Eight spin-polarized electrons on Haldane's sphere at 2l = 15 with V₁ and V₃ repulsion

N = 8 spin-polarized electrons share the 16 orbitals of one Landau level on a sphere, a finite shell with l = 15/2. That is one flux quantum above the value 2l = 2 N − 2 of the composite-fermion liquid ν = 1/2 state. With n_m the number of pairs of angular momentum 2l − m (m odd), and Haldane's pseudopotentials V_m as coefficients,
H = n₁ + 0.75 n₃.
Bound the ground-state energy E.

Bounds are rounded outwards (lower ones down, upper ones up), and the certificate's constant down. Gaps come from the printed numbers.

The 8 numbers n_m ≥ 0 sum to 28. Spread evenly over the pair states they give 11.142, the mean energy of all 12,870 states. The occupations 1100000011111100 of the L_z orbitals give E ≤ 8.933. An unrestricted determinant (90 ms) gives E ≤ 8.782. The best vector in 526 occupation states (40 ms) gives E ≤ 8.200. Gaps to the best upper bound are given as shares of the 2.942 gained below that mean.

Minimizing ⟨H⟩ over mean n_m, under conditions that every state obeys, bounds E from below. The rank-k density multipole has the square G_k = 8 + 2 Σ R_k(m) n_m ≥ 0, where the 6j symbol in R_k(m) = 16(−1)^m{15/2 15/2 15−m; 15/2 15/2 k} makes it a polynomial in x = (15 − m)(16 − m)/127.5 − 1: R₁ = x, R₂ = (255 x² + 2 x − 85)/168.
The G_k with k ≤ 1 leave the bound at the trivial 0.
With G₁ and G₂ alone, the minimum 4.662 has n₁ ≈ 4.66, n₅ ≈ 18.92 and n₁₅ ≈ 4.42, where R₂ ≈ 0.137, −0.479, 1.000 and G₁ = G₂ = 0. Dually, with rounded multipliers, every V_m ≥ 0.3642 + 0.8743 R₁ + 0.5100 R₂, and Σ R_k n_m ≥ −4, so E ≥ 28·0.3642 − 4·1.3843 ≥ 4.660.
With G₁, …, G₅ alone, the minimum 5.128 has n₁ ≈ 5.13, n₅ ≈ 17.04, n₁₁ ≈ 5.23 and n₁₃ ≈ 0.598, where R₅ ≈ −0.443, −0.195, 0.348, −0.373 and G₁ = G₂ = G₅ = 0. Dually, again with rounded multipliers, every V_m ≥ 0.3993 + 0.8757 R₁ + 0.5452 R₂ + 0.0921 R₅, so E ≥ 28·0.3993 − 4·1.5130 ≥ 5.128.
With G₁, …, G₆ alone, the minimum 5.898 has n₁ ≈ 5.90, n₅ ≈ 12.47, n₇ ≈ 2.15, n₉ = 7.02 and n₁₅ = 0.46, where R₆ ≈ −0.309, −0.288, 0.317, 0.038, 1.000 and G₁ = G₂ = G₅ = G₆ = 0.
With G₁, …, G₁₀ alone, the minimum 6.019 has n₁ ≈ 6.02, n₅ ≈ 11.47, n₇ ≈ 3.80, n₉ ≈ 5.83, n₁₁ ≈ 0.796 and n₁₅ ≈ 0.0855, where R₁₀ ≈ −0.008, −0.330, 0.304, −0.288, 0.338, 1.000 and G₁ = G₂ = G₅ = G₆ = G₁₀ = 0.
Each row gives the bound, and the multipole that its minimum violates most, both from unrounded n_m.
conditions | E ≥ | gap | worst multipole | time
G_k, k ≤ 1 | 0.000 | 279% | G₂ = −19 | <1 ms
G_k, k ≤ 2 | 4.662 | 120% | G₁₁ = −13 | <1 ms
G_k, k ≤ 3 | 4.662 | 120% | G₁₁ = −13 | <1 ms
G_k, k ≤ 4 | 4.662 | 120% | G₁₁ = −13 | <1 ms
G_k, k ≤ 5 | 5.128 | 104% | G₆ = −9.4 | <1 ms
G_k, k ≤ 6 | 5.898 | 78% | G₁₀ = −2.1 | 1 ms
G_k, k ≤ 8 | 5.898 | 78% | G₁₀ = −2.1 | 2 ms
G_k, k ≤ 10 | 6.019 | 74% | all ≥ 0 | 2 ms

A rounded certificate for the full linear program subtracts
0.4868 G₁ + 0.2279 G₂ + 0.155 G₅ + 0.1029 G₆ + 0.0566 G₁₀
from H, leaving the constant −8.23360 and pair energies ≥ 0.50880. So E ≥ 28·0.50880 − 8.23360 ≥ 6.012. The best trial state's excess of 2.188 over that sits, by unrounded values, in G₅ (24%), G₂ (20%), G₆ (17%), n₃ (16%), G₁₀ (11%) and G₁ (7%), with the other 5% in smaller terms. The unrounded certificate, which isn't printed, proves the stronger 6.019.

For cubic O, O†O + OO† has no three-body part, so it constrains the n_m too. Its positivity for O = a†a†a† (T1: 18 blocks up to 3×3, 40 ms) gives 7.227 (gap 33%). Adding O = a†a†a (T2: 22 blocks up to 8×8, 90 ms) gives 7.507 (gap 24%). In all, 7.507 ≤ E ≤ 8.200, with the lower bound from the run with T2, whose own certificate isn't printed.

The mean n_m at each optimum, and the structure factor from all the unrounded n_m (uncertified):
m | x | spread evenly | linear program | + T1, T2 | best trial
1 | 0.65 | 6.77 | 6.02 | 5.35 | 5.40
3 | 0.22 | 5.83 | 0 | 2.88 | 3.73
5 | −0.14 | 4.90 | 11.47 | 8.69 | 7.14
7 | −0.44 | 3.97 | 3.80 | 4.46 | 5.27
9 | −0.67 | 3.03 | 5.83 | 4.07 | 3.66
11 | −0.84 | 2.10 | 0.80 | 1.81 | 2.06
13 | −0.95 | 1.17 | 0 | 0.57 | 0.66
15 | −1.00 | 0.23 | 0.09 | 0.17 | 0.08
G_k/8 for k = 1, …, 12, linear program: 0, 0, 1.87, 0.47, 0, 0, 0.84, 1.90, 0.86, 0, 0.32, 0.44.
+ T1, T2: 0.00, 0.18, 1.32, 0.67, 0.32, 0.31, 0.82, 1.19, 0.70, 0.33, 0.31, 0.42.
Best trial: 0.04, 0.24, 1.23, 0.57, 0.42, 0.46, 0.80, 0.86, 0.70, 0.51, 0.38, 0.37.

With the same H and other fluxes:
2l | E ≥ | E ≤
13 | 9.604 | 10.043
14 | 8.465 | 8.961
15 | 7.507 | 8.200
16 | 6.672 | 7.367
The cusp E(14) + E(16) − 2E(15) lies between −1.263 and 1.314, which leaves its sign open.